Gap at charge neutrality in the continuum model of graphene twisted by 2°, with a sublattice mass

Write wave vectors in the basis of two unit moiré reciprocal vectors, the second 60° anticlockwise of the first, so that G has integer entries and K = (1/3, 1/3). In one valley and in meV, layer 1 has 600 σ·p + 30 σz with p = k + G + K, and layer 2 has 600 σ·p + 10 σz with p = k + G − K. Tunnelling from 2 to 1 is T = Σ (40 + 100 σ·n) exp(iq·r), over q = (−1/3, −1/3), (2/3, −1/3), (−1/3, 2/3), where n is q's direction turned anticlockwise by 90°. Number the bands in order as …, −1, 1, …, continuing from the bare cones. Bound Δ = min E₁(k) − max E₋₁(k).

Bounds, including those on ‖W‖ and |k| below, are rounded outwards (lower ones down, upper ones up). Percentages and bounds on Δ come from the printed numbers.

T is 40 times one sum of three phases on its diagonal, and 100 times two others off it, and the three sums' squared sizes add up to 9. So W, which is all of H but the kinetic term, has ‖W‖ ≤ 3√(40² + 100²) + 30 ≤ 354.

H has no lowest level, so a truncated matrix A gives no bound by itself. In the window |E| < 190, and for |k| ≤ 0.578, an omitted wave keeps a margin d = 600(|G ± K| − 0.578) − 354 − 190. If every d is positive, the omitted block of H − E has an inverse between ±1/d, even while W is being switched on. So by the Schur complement, with N states kept, bands −1 and 1 lie between levels N/2 and N/2 + 1 of A − R and the same levels of A + R, where R = Σ W|p⟩⟨p|W/d over the omitted states. A bound counts only if it falls inside the window. Where a coarse search puts the edges:

states | least d | E₋₁ at K, in A | certified | E₁ at K, in A | certified
24 | 600(√(7/3) − 0.578) − 544 ≈ 26 | −12.56 | not both in the window | 12.56 | not both in the window
48 | 600(√(13/3) − 0.578) − 544 ≈ 358 | −12.53 | [−12.85, −12.21] | 12.53 | [12.21, 12.85]
108 | 600(√(25/3) − 0.578) − 544 ≈ 841 | −12.527 | [−12.528, −12.527] | 12.527 | [12.527, 12.528]

In A, E₋₁ is too low with 24 states, and E₁ is too high with 24 states. Threefold rotations leave 1/3 of the zone, a polygon with corners Γ = (0, 0), M′ = (1/2, −1/2), M = (0, 1/2), K′ = (2/3, −1/3) and K = (1/3, 1/3).

k | bare cones | E₋₁ | E₁
Γ | −346, 346 | [−158.4, −158.3] | [158.3, 158.4]
M′ | −173, 173 | [−74.1, −74.0] | [74.0, 74.1]
K | 0, 0 | [−12.6, −12.5] | [12.5, 12.6]
K′ | 0, 0 | [−24.6, −24.5] | [24.5, 24.6]

A is affine in k. On a triangle, the top Ritz value of A + R in the centre's states up to band −1 is convex, and so greatest at a corner. Six triangles give E₋₁ ≤ 14.2:

corners | top Ritz value there
Γ, M, K | −97.1, −44.5, 12.0
Γ, (1/3, −1/6), (1/6, 1/6) | −146.9, −82.9, −81.9
Γ, M′, K′ | −96.3, −45.3, 7.1
(1/6, 1/6), (1/3, −1/6), K | −85.9, −64.5, 14.2
(1/3, −1/6), (1/2, 0), K | −59.1, −68.4, 12.5
(1/3, −1/6), K′, (1/2, 0) | −74.9, −2.4, −61.1

For E₁, add to A − R a large multiple of the projector on the centre's states up to band −1. By its rank, the least eigenvalue is still at most the level that bounds E₁. That is concave, and so least at a corner. Six triangles give E₁ ≥ −14.4:

corners | least eigenvalue there
Γ, M, K | 107.2, 51.3, −14.4
Γ, (1/3, −1/6), (1/6, 1/6) | 145.0, 82.6, 81.6
Γ, M′, K′ | 106.2, 52.0, −9.7
(1/6, 1/6), (1/3, −1/6), K | 84.4, 62.9, −12.1
(1/3, −1/6), (1/2, 0), K | 52.8, 67.3, −10.1
(1/3, −1/6), K′, (1/2, 0) | 70.1, 3.6, 59.0

Conversely, E₋₁ ≥ −12.52718 at K and E₁ ≤ 12.52718 there too, so Δ ≤ 25.05436. The slack is the distance to that, as a share of its size. Now bisect the worst cell repeatedly, each half keeping its parent's bound if that is better.

triangles | max E₋₁ ≤ | min E₁ ≥ | Δ ≥ | slack | time
6 + 6 | 14.2 | −14.4 | −28.6 | 214% | 0.6 s
24 + 24 | −3.7 | 2.8 | 6.5 | 74% | 2.7 s
100 + 100 | −12.52691 | 12.52691 | 25.05382 | 0.0022% | 11 s

So 25.05382 ≤ Δ ≤ 25.05436 meV. Discarding the cells whose bounds rule them out puts the maximum within 0.00029 of K and the minimum within 0.00029 of K, up to symmetry.